Three-index conditions on a few orbitals: H₂PO⁺, (10e, 9o)

The model geometry is planar C2v, with these bond lengths in Å: P–O 1.46; each P–H 1.42. Angle: H1–P–H2 115°. H is the Coulomb Hamiltonian of 10 electrons in the 9 natural orbitals of a ¹A₁ CASSCF/cc-pVDZ solution, with 7 inner orbitals (5 a₁, 1 b₁, 1 b₂) kept full. This finite model is defined by its integrals in double precision, and its lower bounds say nothing about the continuum.

Orbitals (C2v labels; main atomic weights):
1 (a₁): σ(P–H); P 3s 52%, H 1s 30%
2 (b₂): σ(P–H); P 3p 50%, H 1s 38%
3 (a₁): σ(P–O); O 2p 69%, P 3p 20%
4 (b₂): on O; O 2p 81%, H 1s 16%
5 (b₁): π(P–O); O 2p 66%, P 3p 32%
6 (b₁): π*(P–O); P 3p 60%, O 2p 32%
7 (a₁): σ*(P–O, P–H); P 3s 33%, H 1s 21%, O 2p 17%, non-valence 12%
8 (b₂): σ*(P–H); P 3p 35%, H 1s 22%, non-valence 35%
9 (a₁): σ*(P–O, P–H); P 3p 39%, H 1s 36%, non-valence 14%

The determinant Φ with occupations |222220000⟩ lies at −416.3964 hartree. E is H's lowest singlet eigenvalue, in millihartree (mEh) from there, and −E will be called the correlation energy. On which orbitals must T1 and T2′ be imposed to mend the DQG lower bound?

Energy bounds are rounded outwards (lower ones down, upper ones up). The gaps and percentages that follow come from the printed numbers.

⟨H⟩ is linear in the one- and two-electron density matrices (the moments), so its minimum under conditions that every state obeys is a lower bound, here certified in interval arithmetic. The minimizing moments are called the optimum. With annihilators a, occupations n = a†a and their total N, ⟨B†B⟩ ≥ 0 for any linear combination B of monomials aa (D), a†a† (Q) or a†a (G). For aaa (T1) or a†aa (T2), the three-electron terms cancel in ⟨B†B + BB†⟩ ≥ 0. T2′ is ⟨B†B + CC†⟩ ≥ 0, where C is of type a†aa and B adds single annihilators to it. The moments are spin-invariant, and obey the sum rules ⟨X(N − 10)⟩ = ⟨XS_z⟩ = 0 for X = 1 or a†a.

Full CI (1,408 ¹A₁ functions) gives a state Ψ with the leading weights |222220000⟩ 0.922, |222202000⟩ 0.022, |221211100⟩ 0.0099, |222111010⟩ 0.0098, |221120110⟩ 0.0055, |222020020⟩ 0.0038 and occupations 1.992, 1.984, 1.968, 1.967, 1.927, 0.073, 0.038, 0.032, 0.018. Ψ proves E ≤ −146.569 and is numerically exact, so a lower bound's gap to that is its own slack. DQG gives E ≥ −166.16 in 0.3 s, a gap of 19.591 mEh, or 13% of the correlation energy.

Restricted to k orbitals, T1 and T2′ are matrices with one row for each operator, or k(2k² − k + 1) spin-adapted rows. The DQG optimum, with (uncertified) occupations 1.982, 1.977, 1.964, 1.959, 1.918, 0.095, 0.043, 0.037, 0.025, violates them by over 10⁻⁵ on 6 of the 36 pairs, 56 of the 84 triples and 119 of the 126 quadruples of orbitals. An eigenvalue is the least value of a condition's mean square over B with coefficients of norm 1. Each line below adds the conditions on one of the most violated sets to DQG, or on all sets of a size at once, as separate matrices.
orbitals | rows | lowest eigenvalue | E ≥ | DQG gap closed
{1,8} | 14 | −0.0031 | −166.08 | 0.4%
{1,3} | 14 | −0.0011 | −166.15 | 0.1%
{1,5,8} | 48 | −0.0042 | −166.01 | 0.8%
{1,3,8} | 48 | −0.0040 | −166.01 | 0.8%
{1,5,9} | 48 | −0.0039 | −166.00 | 0.8%
{1,2,5,6} | 116 | −0.0053 | −166.04 | 0.6%
{1,5,6,9} | 116 | −0.0052 | −165.72 | 2.2%
{2,5,6,8} | 116 | −0.0049 | −166.04 | 0.6%
{1,4,5,8} | 116 | −0.0048 | −165.93 | 1.2%
all pairs | 504 | – | −166.06 | 0.5%
all triples | 4032 | – | −165.26 | 4.6%

Now grow the best of those quadruples, 1 [σ(P–H)], 5 [π(P–O)], 6 [π*(P–O)] and 9 [σ*(P–O, P–H)], by adding each time the orbital that exposes the lowest eigenvalue. The DQG optimum violates T1 on the set. Take B₁ = a₅↑a₁↓a₁↑ and B₂ = a₆↓a₆↑a₅↑ (braces are anticommutators).
rounded mean of | Ψ | DQG
{B₁†, B₁} = n₁↑n₁↓n₅↑ + (1−n₁↑)(1−n₁↓)(1−n₅↑) = 1 − n₁↑ − n₁↓ − n₅↑ + n₁↑n₁↓ + n₁↑n₅↑ + n₁↓n₅↑ | 0.9588 | 0.9563
{B₂†, B₂} = n₅↑n₆↑n₆↓ + (1−n₅↑)(1−n₆↑)(1−n₆↓) | 0.0013 | 0.0006
{B₁†, B₂} = [n₅↑ + (1−n₅↑)]a†₁↑a†₁↓a₆↓a₆↑ = a†₁↑a†₁↓a₆↓a₆↑ | −0.0161 | −0.0460
In the last column the cross term's size exceeds the Cauchy–Schwarz limit √(0.9563×0.0006) = 0.0240. For B = B₁ + 14B₂, ⟨B†B + BB†⟩ = 0.9563 + 196×0.0006 − 28×0.0460 = −0.2141, against 0.7628 in Ψ.
The DQG optimum violates T2′ on the set. For B = a†₅↓a₉↓a₁↑, {B†, B} = n₁↑(1−n₅↓)n₉↓ + (1−n₁↑)n₅↓(1−n₉↓) = n₅↓ − n₁↑n₅↓ + n₁↑n₉↓ − n₅↓n₉↓ has the mean 0.0023 in Ψ, but −0.0007 in that optimum. With 116 rows on {1,5,6,9} (0.4 s), E ≥ −165.72: 2.2% of the DQG gap is closed.

Adding orbital 2, 3, 4, 7 or 8 would expose an eigenvalue of −0.0041, −0.0030, −0.00039, −0.0067 or −0.0040, so 7 [σ*(P–O, P–H)] is next. The previous optimum violates T1 on the enlarged set. For B = a₇↑a₆↑a₅↑, {B†, B} = n₅↑n₆↑n₇↑ + (1−n₅↑)(1−n₆↑)(1−n₇↑) = 1 − n₅↑ − n₆↑ − n₇↑ + n₅↑n₆↑ + n₅↑n₇↑ + n₆↑n₇↑ has the mean 0.0005 in Ψ, but −0.0017 in that optimum.
The previous optimum violates T2′ on the enlarged set. Take B₁ = a†₆↓a₅↑a₁↑, B₂ = a†₆↓a₆↑a₁↑ and B₃ = a†₁↓a₇↑a₁↑.
rounded mean of | Ψ | optimum
{B₁†, B₁} = n₁↑n₅↑(1−n₆↓) + (1−n₁↑)(1−n₅↑)n₆↓ = n₆↓ + n₁↑n₅↑ − n₁↑n₆↓ − n₅↑n₆↓ | 0.9486 | 0.9420
{B₂†, B₂} = n₁↑n₆↑(1−n₆↓) + (1−n₁↑)(1−n₆↑)n₆↓ | 0.0120 | 0.0136
{B₃†, B₃} = n₁↑(1−n₁↓)n₇↑ + (1−n₁↑)n₁↓(1−n₇↑) | 0.0017 | 0.0012
{B₁†, B₂} = [n₁↑(1−n₆↓) − (1−n₁↑)n₆↓]a†₅↑a₆↑ = (n₁↑ − n₆↓)a†₅↑a₆↑ | 0.0008 | 0.0016
{B₁†, B₃} = −[n₁↑ + (1−n₁↑)]a†₁↓a†₅↑a₇↑a₆↓ = −a†₁↓a†₅↑a₇↑a₆↓ | 0.0183 | 0.0365
{B₂†, B₃} = −[n₁↑ + (1−n₁↑)]a†₁↓a†₆↑a₇↑a₆↓ = −a†₁↓a†₆↑a₇↑a₆↓ | 0.0000 | 0.0030
For B = B₁ + 4B₂ − 18B₃, the last column gives ⟨B†B + BB†⟩ = 0.9420 + 16×0.0136 + 324×0.0012 + 8×0.0016 − 36×0.0365 − 144×0.0030 = −0.1848, against 1.0390 in Ψ. With 230 rows on {1,5,6,7,9} (0.4 s), E ≥ −164.70: 7.5% of the DQG gap is closed.

Adding orbital 2, 3, 4 or 8 would expose an eigenvalue of −0.0054, −0.0055, −0.0013 or −0.0037, so 3 [σ(P–O)] is next. The previous optimum violates T1 on the enlarged set. Take B₁ = a₉↑a₅↑a₃↑ and B₂ = a₇↑a₅↑a₃↑.
rounded mean of | Ψ | optimum
{B₁†, B₁} = n₃↑n₅↑n₉↑ + (1−n₃↑)(1−n₅↑)(1−n₉↑) = 1 − n₃↑ − n₅↑ − n₉↑ + n₃↑n₅↑ + n₃↑n₉↑ + n₅↑n₉↑ | 0.0082 | 0.0051
{B₂†, B₂} = n₃↑n₅↑n₇↑ + (1−n₃↑)(1−n₅↑)(1−n₇↑) | 0.0056 | 0.0020
{B₁†, B₂} = [n₃↑n₅↑ − (1−n₃↑)(1−n₅↑)]a†₉↑a₇↑ = −(1 − n₃↑ − n₅↑)a†₉↑a₇↑ | 0.0058 | 0.0039
In the last column the cross term's size exceeds the Cauchy–Schwarz limit √(0.0051×0.0020) = 0.0032. For B = B₁ − 2B₂, ⟨B†B + BB†⟩ = 0.0051 + 4×0.0020 − 4×0.0039 = −0.0025, against 0.0074 in Ψ.
The previous optimum violates T2′ on the enlarged set. Take B₁ = a†₇↓a₅↑a₁↑ and B₂ = a†₃↓a₆↑a₁↑.
rounded mean of | Ψ | optimum
{B₁†, B₁} = n₁↑n₅↑(1−n₇↓) + (1−n₁↑)(1−n₅↑)n₇↓ = n₇↓ + n₁↑n₅↑ − n₁↑n₇↓ − n₅↑n₇↓ | 0.9469 | 0.9433
{B₂†, B₂} = n₁↑(1−n₃↓)n₆↑ + (1−n₁↑)n₃↓(1−n₆↑) | 0.0079 | 0.0036
{B₁†, B₂} = [n₁↑ + (1−n₁↑)]a†₃↓a†₅↑a₇↓a₆↑ = a†₃↓a†₅↑a₇↓a₆↑ | 0.0589 | 0.0652
In the last column the cross term's size exceeds the Cauchy–Schwarz limit √(0.9433×0.0036) = 0.0583. For B = B₁ − 12B₂, ⟨B†B + BB†⟩ = 0.9433 + 144×0.0036 − 24×0.0652 = −0.1031, against 0.6709 in Ψ. With 402 rows on {1,3,5,6,7,9} (1.0 s), E ≥ −162.28: 20% of the DQG gap is closed.

Adding orbital 2, 4 or 8 would expose an eigenvalue of −0.0051, −0.0020 or −0.0032, so 2 [σ(P–H)] is next. With 644 rows on {1,2,3,5,6,7,9} (1.0 s), E ≥ −161.28: 25% of the DQG gap is closed.

Adding orbital 4 or 8 would expose an eigenvalue of −0.0070 or −0.0060, so 4 [on O] is next. With 968 rows on {1,2,3,4,5,6,7,9} (2.4 s), E ≥ −157.51: 44% of the DQG gap is closed.

Orbital 8 [σ*(P–H)] comes last. With 1,386 rows on {1,2,3,4,5,6,7,8,9} (4.1 s), E ≥ −147.417: 96% of the DQG gap is closed, and 0.848 mEh (0.58% of the correlation energy) is left.